Effective mass along ∇x from the ground state's density, in a hexagonal lattice with space group P6/mmm

In the infinite continuum, H = −∇² + (∇²√ρ)/√ρ has ground state √ρ, where

ρ = 1 − 0.35 C₁ + 0.3 C₂
C₁ = [cos x + cos y + cos(x − y)] cos z
C₂ = cos 2z

The coordinates are the phases of the reciprocal basis vectors, in which ∇² = ∂x² + ∂x∂y + ∂y² + 0.5∂z². For small k along ∇x the lowest band is φ|k|². Bound φ = m/m*, which is also a mean-field condensate's superfluid fraction at this density.

Bounds are rounded outwards (lower ones down, upper ones up). Percentages come from the printed numbers.

For periodic u, the state √ρ exp(iκ(x + u)) has energy κ²J, where J = ⟨ρ|∇(x + u)|²⟩ is a mean over the cell. The best u is exact to order κ², so φ = min J. Subdivision and a term-by-term estimate prove 0.24 ≤ ρ ≤ 2.35, so φ ≥ 0.24. By Cauchy–Schwarz, any conserved current also gives a lower bound. A uniform one gives φ ≥ 1/⟨1/ρ⟩ ≥ 0.87. At fixed x, ρ averages to 1, so no u(x) improves on φ ≤ 1.

Any u has a residual r = ∇·ρ∇(x + u), and correcting it would lower J by exactly ⟨r (−∇·ρ∇)⁻¹ r⟩. Replacing ρ there by its extremes puts the minimum between J − R/0.24 and J − R/2.35, where R = ⟨r (−∇²)⁻¹ r⟩. These 14 waves are needed, with −∇²f = tf:

wave | t | mean square
f₁ = sin x cos z | 1.5 | 1/4
f₂ = sin y cos z + sin(x − y) cos z | 1.5 | 1/2
f₃ = sin x | 1 | 1/2
f₄ = sin y + sin(x − y) | 1 | 1
f₅ = sin(2x − y) + sin(x + y) | 3 | 1
f₆ = sin x cos 2z | 3 | 1/4
f₇ = sin y cos 2z + sin(x − y) cos 2z | 3 | 1/2
f₈ = sin 2x | 4 | 1/2
f₉ = sin 2y + sin(2x − 2y) | 4 | 1
f₁₀ = sin(2x − y) cos 2z + sin(x + y) cos 2z | 5 | 1/2
f₁₁ = sin x cos 3z | 5.5 | 1/4
f₁₂ = sin y cos 3z + sin(x − y) cos 3z | 5.5 | 1/2
f₁₃ = sin 2x cos 2z | 6 | 1/4
f₁₄ = sin 2y cos 2z + sin(2x − 2y) cos 2z | 6 | 1/2

∇x·∇C₁ = −f₁ − 0.5 f₂ and ∇x·∇C₂ = 0. So u = 0 has r = 0.35 f₁ + 0.175 f₂ and R = 0.35²×(1/4)/1.5 + 0.175²×(1/2)/1.5 ≈ 0.03063, giving 0.872 ≤ φ ≤ 0.987. Next vary u in f₁ and f₂.

−∇·(C₁∇f₁) = (1/8) f₄ + (3/8) f₅ + (3/8) f₇ + (1/2) f₈ + (5/8) f₁₀ + (3/4) f₁₃
−∇·(C₂∇f₁) = (1/4) f₁ + (5/4) f₁₁
−∇·(C₁∇f₂) = (1/4) f₃ − (1/8) f₄ + (3/8) f₅ + (3/4) f₆ − (3/8) f₇ + (1/2) f₉ + (5/8) f₁₀ + (3/4) f₁₄
−∇·(C₂∇f₂) = (1/4) f₂ + (5/4) f₁₂

With coefficients c₁ and c₂, J = 1 − 0.175 c₁ − 0.175 c₂ + 0.39375 c₁² + 0.7875 c₂². Near its minimum, u = 0.22 f₁ + 0.11 f₂ has J ≈ 0.97084 and
r = 0.0035 f₁ + 0.00175 f₂ + 0.009625 f₃ + 0.0048125 f₄ + 0.0433125 f₅ + 0.028875 f₆ + 0.0144375 f₇ + 0.0385 f₈ + 0.01925 f₉ + 0.0721875 f₁₀ − 0.0825 f₁₁ − 0.04125 f₁₂ + 0.05775 f₁₃ + 0.028875 f₁₄.
Then R ≈ 0.00227 (its largest parts being 28% from f₅, 23% from f₁₀ and 14% from f₁₁), so 0.9613 ≤ φ ≤ 0.9699. The best u has the symmetry of ∇x·∇ρ, and all such waves up to a cutoff give:

symmetrized waves in u | J ≤ | φ ≥ | φ ≤ | width/(1 − φ) | time
4 with t ≤ 1.5 | 0.9708 | 0.9614 | 0.9699 | 27% | 1 ms
10 with t ≤ 4 | 0.9697 | 0.9650 | 0.9693 | 14% | 1 ms
24 with t ≤ 7.5 | 0.96858 | 0.96812 | 0.96853 | 1.3% | 1 ms
55 with t ≤ 13.5 | 0.968468 | 0.968411 | 0.968463 | 0.16% | 2 ms
122 with t ≤ 25 | 0.9684521 | 0.9684483 | 0.9684518 | 0.011% | 3 ms
280 with t ≤ 43.5 | 0.96845094 | 0.96845082 | 0.96845092 | 0.00032% | 6 ms

So 1.03257684 ≤ m*/m ≤ 1.03257696. Second order in ρ − 1 gives 1 − 0.03063, which is provably too high, by about 2.9% of 1 − φ. Along ∇z, φ lies in [0.9263, 0.9264], so that direction is heavier.

Changing the modulation gives:

ρ | second order | certified φ
1 − 0.175 C₁ + 0.15 C₂ | 0.9923 | [0.9923, 0.9924]
1 + 0.175 C₁ − 0.15 C₂ | 0.9923 | [0.9919, 0.9920]
1 + 0.3 C₂ | 1 | 1